16 s and d bosons between the U(5), O(6) and SU(3) limits: the lowest L = 8 level

In the interacting boson model of a nucleus, 16 bosons occupy one s and five d states. With n_d the number of d bosons, d̃_m = (−1)^m d_(−m) and T_k = [d† × d̃] coupled to rank k,
H = 55 n_d − Q·Q, Q = d†s + s†d̃ − 0.2 (√7/2) T₂,
in units of the quadrupole strength. Bound E, the lowest energy with angular momentum L = 8.

After allowing for any numerical error, bounds are rounded outwards (lower ones down, upper ones up), and gaps come from the printed numbers. In the pair matrices, diagonal elements are rounded down, and the others away from zero.

Q = 0.8 Q′ + 0.2 Q″ mixes generators of O(6) and SU(3), so Q·Q = 0.8 Q′·Q′ + 0.2 Q″·Q″ − 0.28 T₂·T₂. In the labels σ of O(6) and τ of O(5), Q′·Q′ = σ(σ + 4) − τ(τ + 3), while Q″·Q″ = C/2 − 3L(L + 1)/8 with the SU(3) Casimir C = λ² + μ² + λμ + 3λ + 3μ, and T₂·T₂ = [4n_d(n_d + 5) − 4τ(τ + 3) + L(L + 1)]/14. So at L = 8, H = f − 0.8 σ(σ + 4) − 0.1 C, with f = 55.4 n_d + 0.08 n_d² + 0.72 τ(τ + 3) + 6.84, and E is at least the sum of the parts' minima. This L allows τ = 4, 5, 6, 7, 8, … with n_d = τ, τ + 2, …, and f is least at n_d = 4, τ = 4. With σ ≤ 16 and C ≤ 32·35 (at λ = 32, μ = 0), E ≥ 249.88 − 256 − 112 ≥ −118.12. The first two parts both conserve τ, and together are tridiagonal in n_d, since σ(σ + 4) = 16·20 − P†P with P = d̃·d̃ − s². At τ = 4 the diagonal is (99.48, 199.08, 312.12, 438.6, 578.52, 731.88, 898.68) and the off-diagonal −0.8·(√3432, √5400, √5712, √4560, √2520, √552), with no eigenvalue below 78.56. Next, τ = 5 has none below 127.77, τ = 6 none below 180.49 and τ = 7 none below 236.56, nor do the remaining τ. So E ≥ 78.56 − 112 ≥ −33.44.

H is also a sum over 120 pairs, once one-body terms are shared among 15 partners. On the pair states (s², d²) of spin 0, (sd, d²) of spin 2 and d² of spin 4, the pair Hamiltonian, rounded so that its lowest eigenvalues can only fall, is [−0.6667, −4.4722; −4.4722, 7.0506], [1.262, 0.7484; 0.7484, 7.2206] and 7.1506, with lowest eigenvalues ≥ −2.7149, 1.1694 and 7.1506. So E ≥ 120·(−2.7149) ≥ −325.79. Fixing ⟨L·L⟩ = 72 gives −128.17. That optimum is no state, since its unrounded moments give ⟨|d†s − s†d̃|²⟩ ≈ −132 and ⟨T₃·T₃⟩ ≈ −7.5.

Squares of one-body operators can't be negative, so they can be subtracted from H first, as can any multiple of L·L − 72, which vanishes in this sector. The best choice, rounded, is O₁†·O₁ + 0.905 (L·L − 72), with O₁ = −0.54 d†s + 1.18 s†d̃ + 0.06 (√7/2) T₂. The pair matrices become [−0.3181, −1.6225; −1.6225, 17.5305], [−0.4315, 0.6765; 0.6765, 12.2858] and −0.4605, with lowest eigenvalues ≥ −0.4644, −0.4674 and −0.4605. So E ≥ 120·(−0.4674) ≥ −56.09. Unrounded, the bound is −55.74. Reoptimized, it falls to −104.69 without the squares of rank 2, while any other one kind can be left out to these digits.

The lowest L = 8 states of the three symmetry limits, and diagonalization (602 states), give upper bounds. The relaxations' moments are uncertified.
source | bound on E | ⟨n_d⟩ | ⟨n_d²⟩ | ⟨Q·Q⟩
U(5) vibrator | ≤ 59.49 | 4.00 | 16.00 | 160.52
O(6) γ-soft rotor | ≤ 139.63 | 7.88 | 65.74 | 293.90
SU(3) rotor | ≤ 295.50 | 10.71 | 118.09 | 293.53
diagonalization | ≤ 22.50 | 4.70 | 23.30 | 236.02
with squares (40 ms) | ≥ −55.74 | 2.27 | 20.91 | 180.63
pairs and L·L (30 ms) | ≥ −128.17 | 2.62 | 41.92 | 272.25
So −33.44 ≤ E ≤ 22.50, with the lower bound from the tridiagonal matrices. Relative to the quadrupole energy 236.02, the gaps are 60% for the separate Casimirs, 24% for the tridiagonal bound, 64% for pairs with ⟨L·L⟩ fixed and 33% with squares. Those last two fix only the mean of L·L, and mixing 3/44 of the true L = 32 level into the L = 0 one meets that at the energy (3/44)·858.08 + (41/44)·(−117.71) ≈ −51.18, which no positivity condition could exclude.

Two lower bounds and the upper bound, for even L up to 8:
L | tridiagonal | with squares | E ≤
0 | −196.89 | −119.65 | −117.71
2 | −163.95 | −115.28 | −91.54
4 | −125.41 | −102.79 | −59.02
6 | −81.79 | −82.89 | −20.83
8 | −33.44 | −55.74 | 22.50
E(2) − E(0) lies between 2.43 and 28.11, and the ratio [E(4) − E(0)]/[E(2) − E(0)] between 0.57 and 24.16.